U¹⁹⁺ with a weaker or stronger exclusion principle

The uranium ion U¹⁹⁺ has 73 electrons and a fixed nucleus, with H = Σᵢ(−½∇ᵢ² − 92/rᵢ) + W (continuum, nonrelativistic, atomic units), where W sums 1/rᵢⱼ over 2628 pairs. Suppose that the electrons were fermions with g spin states: g = 2 is the real case, and g = 73 has the same lowest energy as bosons. Bound the lowest energy E(g) for g = 1, 2, 5, 6, 8 and 73.

Bounds on energies and on their ratios are rounded outwards (lower ones down, upper ones up). Gaps and percentages come from the printed numbers.

Without W, shell n holds gn² particles at −4232/n²:

g | shell populations | Σ 1/(2n²) | E(g) ≥
1 | 1, 4, 9, 16, 25, 18 | 11/4 | −23276
2 | 2, 8, 18, 32, 13 | 213/50 | −36057
5 | 5, 20, 45, 3 | 243/32 | −64274
6 | 6, 24, 43 | 151/18 | −71004
8 | 8, 32, 33 | 59/6 | −83230
73 | 73 | 73/2 | −308936

Smearing the 73 electrons to Gaussians of width s lowers their repulsion, and their difference from a screening charge (charges q shaped like exp(−r²/a²)) has a positive Coulomb energy. Dropping that square gives Onsager's inequality W ≥ Σᵢu(rᵢ) − D, with u(r) = maxₛ[Σq erf(r/√(a² + s²))/r − 1/(√(2π)s)] and D = ΣΣqq′/√(π(a² + a′²)). That leaves independent electrons, whose lowest levels we add up. This holds for every g, with g(2l + 1) places in each level of −½∇² − 92/r + u.

For g = 1, (q, a) = (3, 0.033), (11.5, 0.11), (28.7, 0.32), (29.4, 0.8) gives D ≤ 5489.70 and, per electron, the lower bounds 1s −3912.62, 2s −782.76, 2p³ −773.03, 3s −250.01, 3p³ −244.07, 3d⁵ −232.33, 4s −92.96, 4p³ −89.53, 4d⁵ −82.83, 4f⁷ −73.23, 5s −38.08, 5p³ −36.19, 5d⁵ −32.52, 5f⁷ −27.30, 5g⁹ −20.73, 6s −17.99, 6p³ −17.03, 6d⁵ −15.20, 6f⁷ −12.71, 7s −10.30, 6g −9.84, so E(1) ≥ −11387.76 − 5489.70 ≥ −16878. Hartree–Fock for 1s 2s 2p³ 3s 3p³ 3d⁵ 4s 4p³ 4d⁵ 4f⁷ 5s 5p³ 5d⁵ 5f⁷ 5g⁹ 6s 6p³ 6d⁵ 6f⁷ 7s 7p gives E(1) ≤ −16688.

For g = 2, (q, a) = (3.4, 0.022), (13.3, 0.078), (32, 0.23), (24, 0.55) gives D ≤ 8715.95 (the unrounded sum of self-energies near 210, 905, 1776, 418 and cross terms near 630, 531, 167, 1977, 648, 1454) and, per electron, the lower bounds 1s² −3739.95, 2s² −667.33, 2p⁶ −648.20, 3s² −181.67, 3p⁶ −171.88, 3d¹⁰ −153.10, 4s² −57.99, 4p⁶ −53.36, 4d¹⁰ −44.57, 4f¹⁴ −32.34, 5s² −23.62, 5p⁶ −21.68, 5d⁵ −18.16, so E(2) ≥ −17232.10 − 8715.95 ≥ −25949. Hartree–Fock for [Xe] 4f¹⁴ 5d⁵ gives E(2) ≤ −25545.

For g = 5, (q, a) = (3.9, 0.013), (15.3, 0.047), (37.9, 0.15), (15.8, 0.3) gives D ≤ 16401.41 and, per electron, the lower bounds 1s⁵ −3380.08, 2s⁵ −470.01, 2p¹⁵ −430.05, 3s⁵ −92.80, 3p¹⁵ −78.29, 3d²⁵ −51.91, 4s³ −30.60, so E(5) ≥ −28729.10 − 16401.41 ≥ −45131. Hartree–Fock for 1s⁵ 2s⁵ 2p¹⁵ 3s⁵ 3p¹⁵ 3d²⁵ 4s³ gives E(5) ≤ −44195.

For g = 6, (q, a) = (4.3, 0.012), (18.8, 0.047), (23.4, 0.14), (26.4, 0.23) gives D ≤ 17964.47 and, per electron, the lower bounds 1s⁶ −3297.76, 2s⁶ −438.71, 2p¹⁸ −393.42, 3s⁶ −85.10, 3p¹⁸ −70.34, 3d¹⁹ −44.73, so E(6) ≥ −32126.97 − 17964.47 ≥ −50092. Hartree–Fock for 1s⁶ 2s⁶ 2p¹⁸ 3s⁶ 3p¹⁸ 3d¹⁹ gives E(6) ≤ −49026.

For g = 8, (q, a) = (3.2, 0.0094), (5.4, 0.021), (26.7, 0.057), (37.1, 0.2) gives D ≤ 21086.00 and, per electron, the lower bounds 1s⁸ −3141.15, 2s⁸ −384.40, 2p²⁴ −329.82, 3s⁸ −76.80, 3p²⁴ −61.85, 3d −38.37, so E(8) ≥ −38257.25 − 21086.00 ≥ −59344. Hartree–Fock for 1s⁸ 2s⁸ 2p²⁴ 3s⁸ 3p²⁴ 3d gives E(8) ≤ −58013.

For g = 73, (q, a) = (5.3, 0.0062), (26.8, 0.013), (31.7, 0.024), (9, 0.042) gives D ≤ 109332.59 (the unrounded sum of self-energies near 1807, 22041, 16704, 769 and cross terms near 11128, 7648, 1268, 35121, 6190, 6655) and, per electron, the lower bounds 1s⁷³ −1056.57, so E(73) ≥ −77129.61 − 109332.59 ≥ −186463. Hartree–Fock for 1s⁷³ gives E(73) ≤ −179069. By hand, 73 copies of exp(−ζr) with ζ = 92 − 5 × 72/16 = 69.5 give −73ζ²/2 ≤ −176304.

Each gap, split by evaluating the steps in the determinant, against its exchange and self-interaction energy X (uncertified):

g | gap | gap/upper bound's size | smearing loss | dropped square | the rest | X | gap/X
1 | 190 | 1.1% | 70 | 118 | 2 | 329 | 0.58
2 | 404 | 1.6% | 176 | 224 | 4 | 417 | 0.97
5 | 936 | 2.1% | 416 | 513 | 7 | 576 | 1.6
6 | 1066 | 2.2% | 470 | 588 | 8 | 606 | 1.8
8 | 1331 | 2.3% | 580 | 742 | 9 | 659 | 2.0
73 | 7394 | 4.1% | 2849 | 4481 | 64 | 1503 | 4.9

Thomas–Fermi theory would make E proportional to g^(2/3), which ratios of the bounds can test.

g | (g/2)^(2/3) | E(g)/E(2), certified | that scaling is
1 | 0.630 | 0.643 to 0.661 | too small
5 | 1.842 | 1.703 to 1.767 | too large
6 | 2.080 | 1.889 to 1.961 | too large
8 | 2.520 | 2.235 to 2.324 | too large
73 | 11.003 | 6.900 to 7.300 | too large

So the exclusion principle costs U¹⁹⁺ between 153120 and 160918 hartree.